A particle on a ring of eight sites with three leads

A particle hops with amplitude −1 along the bonds 1–2, 1–8, 2–3, 3–4, 4–5, 5–6, 6–7, 7–8, and along semi-infinite chains: one at site 2 and two at site 7. The graph's sites have energies ε, and the chains' sites 0. Is the bottom of the spectrum, E₀, a bound state below the band edge −2?
  (a) ε = (1, 1, 0, 1, 3, 3, 0, 2)
  (b) ε = (0, 0, 0, 0, 0, 0, 0, 1)
  (c) ε = (0, 2, 0, 1, 1, 0, 0, 0)
  (d) ε = (1, −1, −1, 0, −1, 0, 0, 0)

Bounds are rounded outwards (lower ones down, upper ones up). Percentages come from the rounded numbers as printed.

(a) No hopping is positive, so for any positive ψ, H minus the ratios Hψ/ψ is a sum of squares. The least ratio is therefore a lower bound, even if ψ is not normalizable. Let ψ change by a factor x with each step out along a chain, where the ratio is then −x − 1/x. With x = 7/9 and ψ = (2, 2, 2, 1, 1, 3, 14, 4), Hψ on the graph is
  2 − 2 − 4 = −4, 2 − 2 − 2 − 14/9 = −32/9, −2 − 1 = −3, 1 − 2 − 1 = −2, 3 − 1 − 3 = −1, 9 − 1 − 14 = −6, −3 − 4 − 196/9 = −259/9, 8 − 2 − 14 = −8
The least ratio is −37/18 there and −130/63 outside, so E₀ ≥ −130/63 ≥ −2.0635.

For an upper bound, take x = 4/5 and ψ = (1, 1, 0, 0, 0, 2, 9, 2). A chain at site i has the amplitudes ψᵢx, ψᵢx², …, which add ψᵢ²x²/(1 − x²) to the squared norm and −2ψᵢ²x/(1 − x²) to the energy. Over the chains Σψᵢ² = 163, so ⟨H⟩ = [−2(1 + 2 + 18 + 18) + 1 + 1 + 12 + 8 − 163·(40/9)]/[91 + 163·(16/9)] = −7024/3427 ≤ −2.0496. As that is below −2, the particle binds.

Hence −2.0635 ≤ E₀ ≤ −2.0496, a gap of 28% of the trial state's binding energy (2.0496 − 2 = 0.0496). Numerically (uncertified) E₀ ≈ −2.0572, so the upper bound has 55% of the slack.

(b) With x = 3/5 and ψ = (11, 13, 11, 11, 13, 18, 28, 12), Hψ is
  −13 − 12 = −25, −11 − 11 − 39/5 = −149/5, −13 − 11 = −24, −11 − 13 = −24, −11 − 18 = −29, −13 − 28 = −41, −18 − 12 − 168/5 = −318/5, 12 − 11 − 28 = −27
The least ratio is −149/65 there and −34/15 outside, so E₀ ≥ −149/65 ≥ −2.2924.

For an upper bound, take x = 3/5 and ψ = (3, 4, 3, 3, 4, 6, 9, 4). Over the chains Σψᵢ² = 178, so ⟨H⟩ = [−2(12 + 12 + 12 + 9 + 12 + 24 + 54 + 36) + 16 − 178·(15/8)]/[192 + 178·(9/16)] = −5278/2337 ≤ −2.2584. As that is below −2, the particle binds.

Hence −2.2924 ≤ E₀ ≤ −2.2584, a gap of 13% of the trial state's binding energy (2.2584 − 2 = 0.2584). Numerically E₀ ≈ −2.2618, so the lower bound has 90% of the slack.

(c) With x = 7/12 and ψ = (8, 3, 3, 3, 6, 14, 26, 15), Hψ is
  −3 − 15 = −18, 6 − 8 − 3 − 7/4 = −27/4, −3 − 3 = −6, 3 − 3 − 6 = −6, 6 − 3 − 14 = −11, −6 − 26 = −32, −14 − 15 − 91/3 = −178/3, −8 − 26 = −34
The least ratio is −16/7 there and −193/84 outside, so E₀ ≥ −193/84 ≥ −2.2977.

For an upper bound, take x = 3/5 and ψ = (3, 1, 1, 1, 2, 5, 9, 5). Over the chains Σψᵢ² = 163, so ⟨H⟩ = [−2(3 + 15 + 1 + 1 + 2 + 10 + 45 + 45) + 2 + 1 + 4 − 163·(15/8)]/[147 + 163·(9/16)] = −2894/1273 ≤ −2.2733. As that is below −2, the particle binds.

Hence −2.2977 ≤ E₀ ≤ −2.2733, a gap of 8.9% of the trial state's binding energy (2.2733 − 2 = 0.2733). Numerically E₀ ≈ −2.2768, so the lower bound has 86% of the slack.

(d) With x = 4/9 and ψ = (7, 19, 17, 10, 10, 7, 8, 6), Hψ is
  7 − 19 − 6 = −18, −19 − 7 − 17 − 76/9 = −463/9, −17 − 19 − 10 = −46, −17 − 10 = −27, −10 − 10 − 7 = −27, −10 − 8 = −18, −7 − 6 − 64/9 = −181/9, −7 − 8 = −15
The least ratio is −463/171 there and −97/36 outside, so E₀ ≥ −463/171 ≥ −2.7077.

For an upper bound, take x = 4/9 and ψ = (3, 8, 7, 4, 4, 2, 2, 2). Over the chains Σψᵢ² = 72, so ⟨H⟩ = [−2(24 + 6 + 56 + 28 + 16 + 8 + 4 + 4) + 9 − 64 − 49 − 16 − 72·(72/65)]/[166 + 72·(16/65)] ≤ −2.6766. As that is below −2, the particle binds.

Hence −2.7077 ≤ E₀ ≤ −2.6766, a gap of 4.6% of the trial state's binding energy (2.6766 − 2 = 0.6766). Numerically E₀ ≈ −2.6816, so the lower bound has 84% of the slack.